Young-diagram inequalities for an SU(4) strip with four sites, one triangle, one square and one pendant site per cell

For each n ∈ ℤ, the sites aₙ, bₙ, cₙ and dₙ have four states (colours), P swaps two sites, and

H = Σₙ [P(aₙ, bₙ) + P(bₙ, cₙ) + P(aₙ, cₙ) + P(bₙ, dₙ) + P(bₙ, aₙ₊₁) + P(cₙ, bₙ₊₁)].

Bound the ground-state energy per cell, e, in exact rationals.

Bounds are rounded outwards (lower ones down, upper ones up). The gap and percentages come from the printed bounds, and the one after “at most” is rounded up.

Averaged over n, let x = ⟨P(aₙ, bₙ) + P(bₙ, cₙ)⟩/2, y = ⟨P(aₙ, cₙ)⟩, z = ⟨P(bₙ, dₙ)⟩ and u = ⟨P(bₙ, aₙ₊₁) + P(cₙ, bₙ₊₁)⟩/2, so that e = 2x + y + z + 2u. A block here is two groups of sites, with one coupling inside each and one between them. The sum P(A) of all swaps in a group equals Σ(column − row) over the boxes of its Young diagram, which has at most four rows and is written by row lengths. The swaps across are P(A; B) = P(A ∪ B) − P(A) − P(B), and α⊗β → γ gives the diagrams of A, B and A ∪ B. A block's lowest level, averaged over its images under the lattice's symmetries, is a linear inequality on the means, and a linear program combines these.

Single bonds give x ≥ −1, y ≥ −1, z ≥ −1 and u ≥ −1, so e ≥ −2 − 1 − 1 − 2 = −6. Such blocks of three or four gain nothing in x, y, z and u alone.

Blocks of five sites:
- P(a₁, c₁, d₁, a₂; b₁) is least for [211]⊗[1] → [2111], at −5 + 2 = −3, so 2x + z + u ≥ −3 (the last optimum had −4).
- P(c₁, a₂, d₂, a₃; b₂) is least for [211]⊗[1] → [2111], at −5 + 2 = −3, so x + z + 2u ≥ −3 (was −4).
- P(c₁, a₂, c₂, a₃; b₂) is least for [211]⊗[1] → [2111], at −5 + 2 = −3, so x + u ≥ −3/2 (was −2).
Then e = (1/2)(2x + z + u) + (1/2)(x + z + 2u) + (1/2)(x + u) + y ≥ −3/2 − 3/2 − 3/4 − 1 = −19/4 = −4.75. An optimal point is x = −3/4, y = −1, z = −3/4, u = −3/4.

Blocks of six sites:
- P(c₁, a₂, c₂, d₂, a₃; b₂) is least for [221]⊗[1] → [2211], at −5 + 2 = −3, tied with [311]⊗[1] → [3111], so 2x + z + 2u ≥ −3 (was −15/4).
Then e = (2x + z + 2u) + y ≥ −3 − 1 = −4. An optimal point is x = 0, y = −1, z = −1, u = −1.

All two-group blocks of up to six among seven consecutive sites (ordered a₁, b₁, c₁, d₁, a₂, …), with 17 unknowns, stay at −4.

From above, take products of antisymmetrized blocks. A swap is −1 inside one, and between blocks its mean is the chance of equal colours. Periods of 1, 2 and 3 cells were searched.
- Single sites, repeated every cell: give colour 1 to a₁, d₁, colour 2 to b₁ and colour 3 to c₁. Then x = 0, y = 0, z = 0 and u = 0, so e ≤ 0.
- Pairs, repeated every cell: antisymmetrize a₁c₁ in colours {1, 2} and b₁d₁ in colours {3, 4}. Then x = 0, y = −1, z = −1 and u = 0, so e ≤ −2.
- Up to four sites, repeated every cell: antisymmetrize a₁b₁c₁d₁ in a singlet. Then x = −1, y = −1, z = −1 and u = 1/4, so e ≤ −7/2 = −3.5.

Numerically, weighted clusters of 8 sites certify e ≥ −4.00001 (0.4 s for the best cluster tried), and a matrix-product state of bond dimension 32 certifies e ≤ −3.816 (7 s). The gap between the rational bounds −4 and −7/2 is 0.500, about 9.4% of the best upper bound's depth below the infinite-temperature energy of 1.5. By the numerical bounds, the rational lower bound's own error is at most 37% of that gap.

The matrix-product state has x = −0.876, y = −0.942, z = −0.969 and u = −0.078 (uncertified).

With coupling J on the u bonds, e = 2x + y + z + 2Ju. The inequalities above give:

J | optimal x, y, z, u | e ≥
0 to 1 | −1, −1, −1, 0 | −4
1 to 4 | 0, −1, −1, −1 | −2 − 2J